Quantum Max Cut on a 4-regular triangle-free graph with 13 vertices and 26 edges, with weights

On 13 qubits, hᵢⱼ = (1 − SWAPᵢⱼ)/2 projects on a singlet. Bound the top eigenvalue λ of Σ w hᵢⱼ over the 26 edges:
w = 2 on 1–4, 1–8, 2–3, 2–7, 3–9, 4–10, 5–6, 5–13, 6–11, 7–12, 8–9, 10–11, 12–13
w = 1 on 1–2, 1–6, 2–5, 3–4, 3–13, 4–5, 6–7, 7–8, 8–11, 9–10, 9–12, 10–13, 11–12

Bounds are rounded outwards (lower ones down, upper ones up). Percentages come from the printed bounds, and the share of λ that the matching achieves is rounded down.

Any state's score bounds λ from below. A maximum cut, {1,4,5,7,9,11,13} | {2,3,6,8,10,12}, misses 1–4, 2–3, 4–5, 5–13, and scores 32/2 as a product state. Singlets on the matching 1–8, 3–9, 4–10, 5–13, 6–11, 7–12 leave 1/4 on the other edges, and score 12 + 27/4 = 18.75.

From above, a star of d edges has Σh ≤ (d+1)/2, so the positive parts of 2⟨h⟩ − 1 form a fractional matching. Its dual, yᵢ + yⱼ ≥ w with y = 1 on every vertex, gives λ ≤ (39 + 13)/2 = 26.

Squares of Hermitian operators are nonnegative, and expand by h² = h and {hᵢⱼ, hᵢₖ} = (hᵢⱼ + hᵢₖ − hⱼₖ)/2. Images are under the 26 symmetries generated by (2 6)(3 11)(4 8)(5 7)(9 10)(12 13) and (1 2)(3 8)(4 7)(5 6)(10 12)(11 13).
  (4 − (h₁,₂ + h₁,₆) − 2(h₁,₄ + h₁,₈))² = 16 − 4.5(h₁,₂ + h₁,₆) − 8(h₁,₄ + h₁,₈) − (h₂,₄ + h₂,₈ + h₄,₆ + h₆,₈) − 0.5h₂,₆ − 2h₄,₈, weight 5, 13 images
  (9 − 2(h₁,₂ + h₁,₆) − 5(h₁,₄ + h₁,₈))² = 81 − 20(h₁,₂ + h₁,₆) − 42.5(h₁,₄ + h₁,₈) − 5(h₂,₄ + h₂,₈ + h₄,₆ + h₆,₈) − 2h₂,₆ − 12.5h₄,₈, weight 2, 13 images
The weighted sum is ≥ 0, with constant 13×5×16 + 13×2×81 = 3146. Dropping non-edges, each coefficient of −h should reach 125w:
  13 edges like 1–2: 2×5×4.5 + 2×2×20 = 125
  13 edges like 1–4: 2×5×8 + 2×2×42.5 = 250
So λ ≤ 3146/125 = 25.168.

Diagonalization certifies 21.8734 ≤ λ ≤ 21.8735. Measured from the lower end, the stars are 19% off and these squares 15%. At level k of a hierarchy, a semidefinite program finds the best sum of squares of degree-k polynomials in Paulis or swaps:
  Pauli level 1 (6 moments): λ ≤ 33.8127, 55% off
  swap level 1 (111 moments): λ ≤ 23.1316, 5.8% off
  Pauli level 2 (111 moments, 0.2 s): λ ≤ 22.5925, 3.3% off

Uncertified ⟨h⟩ at swap level 1 (in brackets, one of several top eigenstates, symmetrized), for one edge of each symmetry class: 0.53 (0.55) on 1–2, 0.62 (0.57) on 1–4. The relaxation puts 24.355 on the 78 pairs within {1…13}, where a total spin ≥ 1/2 allows (13 − 1)(13 + 3)/8 = 24. That constraint alone gives 22.8796, closing 20% of the gap.

Total spin 13/2 scores 0. For each lower total spin S, the top eigenvalue, and its bound from swap level 1 with ⟨hS²⟩ = S(S+1)⟨h⟩ imposed:
  S = 11/2, irrep [12,1], dimension 13 − 1 = 12: 5.468; bound 5.714
  S = 9/2, irrep [11,2], dimension 78 − 13 = 65: 10.326; bound 11.046
  S = 7/2, irrep [10,3], dimension 286 − 78 = 208: 14.459; bound 15.541
  S = 5/2, irrep [9,4], dimension 715 − 286 = 429: 17.826; bound 19.045
  S = 3/2, irrep [8,5], dimension 1287 − 715 = 572: 20.351; bound 21.509
  S = 1/2, irrep [7,6], dimension 1716 − 1287 = 429: 21.873; bound 22.871
Only S = 1/2 has a bound reaching λ.

By the printed squares alone, the matching achieves 18.75/25.168 ≥ 74.4% of λ. With an integral matching the star formula would read (39 + 12)/2 = 25.5, and the squares prove that too.